A moment hierarchy for spins 1/2 on a 24-site fragment of the simple cubic lattice

All 24 sites have spin s = 1/2. H = Σ J Sᵢ·Sⱼ over 36 bonds:
J = 1 on 1–2, 1–4, 1–7, 2–8, 3–4, 3–9, 4–10, 5–6, 5–7, 5–14, 6–8, 7–8, 7–10, 7–16, 9–10, 9–11, 10–12, 10–17, 11–12, 12–19, 13–14, 13–15, 14–16, 15–16, 15–21, 16–17, 16–22, 17–18, 17–19, 17–23, 18–20, 18–24, 19–20, 21–22, 22–23, 23–24
It has 1.7×10⁷ states and 8 site symmetries. Enclose its ground-state energy E₀.

Bounds are rounded outwards (lower ones down, upper ones up). Gaps and percentages come from the printed bounds.

Luttinger–Tisza. As a matrix, J + diag(μ) ⪰ 0 for μ = 3 on {1,4,5,8,9,12,14,15,18,19,22,23}, 2 on {2,3,6,11,13,20,21,24} and 5 on {7,10,16,17}. Then H + ½Σ μSᵢ² is a sum of squares, and E₀ ≥ −½Σ μ s(s+1) = −½(12×3×0.75 + 8×2×0.75 + 4×5×0.75) ≥ −27.000. With s² instead, unentangled states have ⟨H⟩ ≥ −9.000.

Or split H into solvable pieces and their symmetry images, and add up the minima. S(A) sums the spins on the sites A:
  0.5 S₇·S(1,5,8,10,16) ≥ −0.5×(1/2)×(5/2 + 1) = −0.875; likewise S₁₀·S(4,7,9,12,17), S₁₆·S(7,14,15,17,22) and S₁₇·S(10,16,18,19,23)
  0.5 S₁·S(2,4,7) ≥ −0.5×(1/2)×(3/2 + 1) = −0.625 [8 images]
  0.5 S₈·S(2,6,7) ≥ −0.5×(1/2)×(3/2 + 1) = −0.625; likewise S₉·S(3,10,11), S₁₅·S(13,16,21) and S₁₈·S(17,20,24)
  0.5 S₂·S(1,8) ≥ −0.5×(1/2)×(1 + 1) = −0.5 [8 images]
Pairs in several pieces get their full J: 2×0.5 = 1 on 1–2, 1–4, 1–7, 2–8, 7–8, 7–10 (and pairs equivalent by symmetry). So E₀ ≥ −4×0.875 − 8×0.625 − 4×0.625 − 8×0.5 = −15. Luttinger–Tisza's optimum would make 0.5 S₇·S(1,5,8,10,16) ≈ −1.9, below its minimum.

Singlets on 1–7, 2–8, 3–4, 5–6, 9–11, 10–12, 13–14, 15–21, 16–22, 17–23, 18–24, 19–20 give E₀ ≤ −12×0.75 = −9.

Matrix-product states of spin 0 keeping 10, 30, 100 and 300 multiplets (7 s) certify E₀ ≤ −13.518, −13.545, −13.546 and −13.546. From below, minimize ⟨H⟩ over moments that obey ⟨O†O⟩ ≥ 0 for O in a growing span of operators, and two commutator conditions that any ground state meets. Quadratics are Sᵢ·Sⱼ, Sᵢ×Sⱼ and the symmetric traceless tensors SᵢᵃSⱼᵇ. Gaps are relative to the best trial energy, −13.546:
  the identity and the 24 spins, which is Luttinger–Tisza with the best μ (43 moments, <0.1 s): E₀ ≥ −27.000, gap 99.3%
  + quadratics on the 36 bonds (273 moments, 0.2 s): E₀ ≥ −14.067, gap 3.8%
  + quadratics on 94 pairs within distance 2 (1292 moments, 3 s): E₀ ≥ −13.886, gap 2.5%
  + ⟨[H, Sᵢ·Sⱼ×Sₖ]⟩ = 0 on connected sites (1292 moments, 3 s): E₀ ≥ −13.862, gap 2.3%
  + ⟨[O†, [H, O]]⟩ ≥ 0 on bonds (1292 moments, 3 s): E₀ ≥ −13.828, gap 2.1%
So −0.5762 ≤ E₀/24 ≤ −0.5644. Entanglement gains at least −9 + 13.546 = 4.546, and the enclosure's width, 0.282, is 6.2% of that.

The quadratics gain 13.114 in reaching −13.886. That bound falls to −13.903 (under 1% of the gain lost) without Sᵢ·Sⱼ, falls to −14.092 (2% of the gain lost) without Sᵢ×Sⱼ and falls to −13.893 (under 1% of the gain lost) without the tensors.

Uncertified mean ⟨Sᵢ·Sⱼ⟩ in the last relaxation (trial state in brackets), for 68 of the 276 pairs:
  distance 1: −0.484 (−0.490) on 8 pairs like 1–2, −0.339 (−0.298) on 4 pairs like 1–4, −0.336 (−0.341) on 8 pairs like 1–7, −0.426 (−0.415) on 8 pairs like 2–8, −0.334 (−0.348) on 4 pairs like 7–8, −0.291 (−0.248) on 4 pairs like 7–10
  distance 2: 0.183 (0.169) on 8 pairs like 1–3
  distance 3: −0.186 (−0.192) on 8 pairs like 1–6
  distance 4: 0.135 (0.117) on 8 pairs like 1–11
  distance 5: −0.120 (−0.091) on 8 pairs like 1–20
The pieces' gap of 11% arises as the trial state's unrounded correlations give 0.5 S₇·S(1,5,8,10,16) ≈ −0.76 against −0.875, 0.5 S₁·S(2,4,7) ≈ −0.56 against −0.625, 0.5 S₈·S(2,6,7) ≈ −0.59 against −0.625 and 0.5 S₂·S(1,8) ≈ −0.45 against −0.5.

With ⟨H⟩ at most the trial energy, quadratics and commutators certify that in any ground state ⟨Sᵢ·Sⱼ⟩, averaged over the 4 pairs like 7–10, is in [−0.368, −0.142], out of [−0.75, 0.25]. Likewise S(S+1) ≤ 5.4, so the total spin is at most 1. As no loop is frustrated, Lieb–Mattis does better, and gives exactly 0.